The transverse-field Ising model on a 6-site fragment of the face-centred cubic lattice, at Γ = 0.5

With Pauli matrices on 6 sites, H = C − Γ Σ Xᵢ and C = Σ J ZᵢZⱼ over 9 bonds:
J = 1 on 2–3, 2–6, 4–5
J = −1 on 1–2, 2–4, 2–5, 3–5, 3–6, 5–6
Bound the lowest energy E₀.

Bounds are rounded outwards (lower ones down, upper ones up), and the values g(b) are rounded down before they are summed. Errors come from the printed bounds.

C is least, −7, in 2 configurations, such as {1,2,4} down, which frustrates 2–5. So −7 − 6×0.5 = −10 ≤ E₀ ≤ −7. Give each site half of its bonds' energy, of size at most ½Σ|J|. Xᵢ anticommutes with that, so E₀ ≥ −√(0.5² + 0.5²) − √(0.5² + 1²) − 2×√(0.5² + 1.5²) − √(0.5² + 2²) − √(0.5² + 2.5²) ≥ −9.599. That ignores frustration. Sharing out only 0.4C, and bounding the rest by C's minimum, E₀ ≥ −0.6×7 − √(0.5² + 0.2²) − √(0.5² + 0.4²) − 2×√(0.5² + 0.6²) − √(0.5² + 0.8²) − √(0.5² + 1²) ≥ −9.003.

No off-diagonal element is positive, so E₀ ≥ min Hψ/ψ over configurations, for any ψ > 0 (Barta). Take ψ = r^(C/2) with r = 0.6. If flipping site i raises C by 2bᵢ, then Hψ/ψ = Σ g(bᵢ) with g(b) = −b/2 − 0.5×0.6ᵇ, which is at least −2.539 at b = 5, −2.065 at 4, −1.608 at 3, −1.18 at 2, −0.8 at 1, −0.5 at 0, −0.334 at −1, −0.389 at −2, −0.815 at −3, −1.859 at −4, −3.931 at −5. The worst configuration at each value of C:
C | configurations | down spins of the worst | Hψ/ψ
−7 | 2 | {1,2,4} | 3g(3) + 2g(2) + g(1) ≥ −7.984
−5 | 2 | {2,4} | 2g(3) + 2g(2) + g(1) + g(−1) ≥ −6.71
−3 | 10 | {1,2,4,5} | g(5) + 3g(1) + g(0) + g(−2) ≥ −5.828
−1 | 22 | {1,4} | g(4) + 2g(1) + g(0) + g(−1) + g(−3) ≥ −5.314
1 | 14 | {2,3,4} | g(2) + g(1) + g(0) + 2g(−1) + g(−3) ≥ −3.963
3 | 6 | {1,2,3} | 2g(1) + g(−1) + 2g(−2) + g(−3) ≥ −3.527
5 | 6 | {4,5} | g(1) + 2g(−1) + g(−2) + g(−3) + g(−4) ≥ −4.531
7 | 2 | {1,4,5} | 3g(−1) + g(−2) + g(−4) + g(−5) ≥ −7.181
So Barta's bound is E₀ ≥ −7.984.

The eigenvector certifies −7.37494 ≤ E₀ ≤ −7.37493. It has mean X ≈ 0.25, and weight ≈ 0.89 on the 2 minima of C. Optimized Barta and Rayleigh bounds, with sizes counted after symmetry, and errors from that upper end relative to the 0.37493 that it gains below −7:
  log ψ ∝ C (1 parameter): −7.957 (155%) and −7.252 (33%)
  a weight per bond (7 parameters): −7.537 (43%) and −7.329 (12%)
  + ZᵢZⱼ at distance 2 (11 parameters): −7.400 (6.7%) and −7.360 (4.0%)
  + any function of each bᵢ (17 parameters): −7.3786 (0.98%) and −7.3730 (0.51%)
Minimizing ⟨H⟩ subject only to ⟨O†O⟩ ≥ 0 needs no enumeration. It gives −7.463 (23%; 38 moments) with O spanned by 1 and single Paulis, −7.463 (23%; 69 moments) with bond ZZ too and −7.37585 (0.25%; 244 moments, 0.1 s) with all bond strings.

The two simple lower bounds at other fields, each retuned, with wC shared out among the sites and the rest bounded by C's minimum:
Γ | w | anticommutation ≥ | r | Barta ≥ | E₀ ≤
0.25 | 0.2 | −8.01 | 0.502 | −7.35 | −7.09
1 | 0.8 | −11.01 | 0.697 | −9.69 | −8.55
3 | 1 | −20.43 | 0.857 | −19.65 | −18.74
10 | 1 | −60.80 | 0.952 | −60.54 | −60.22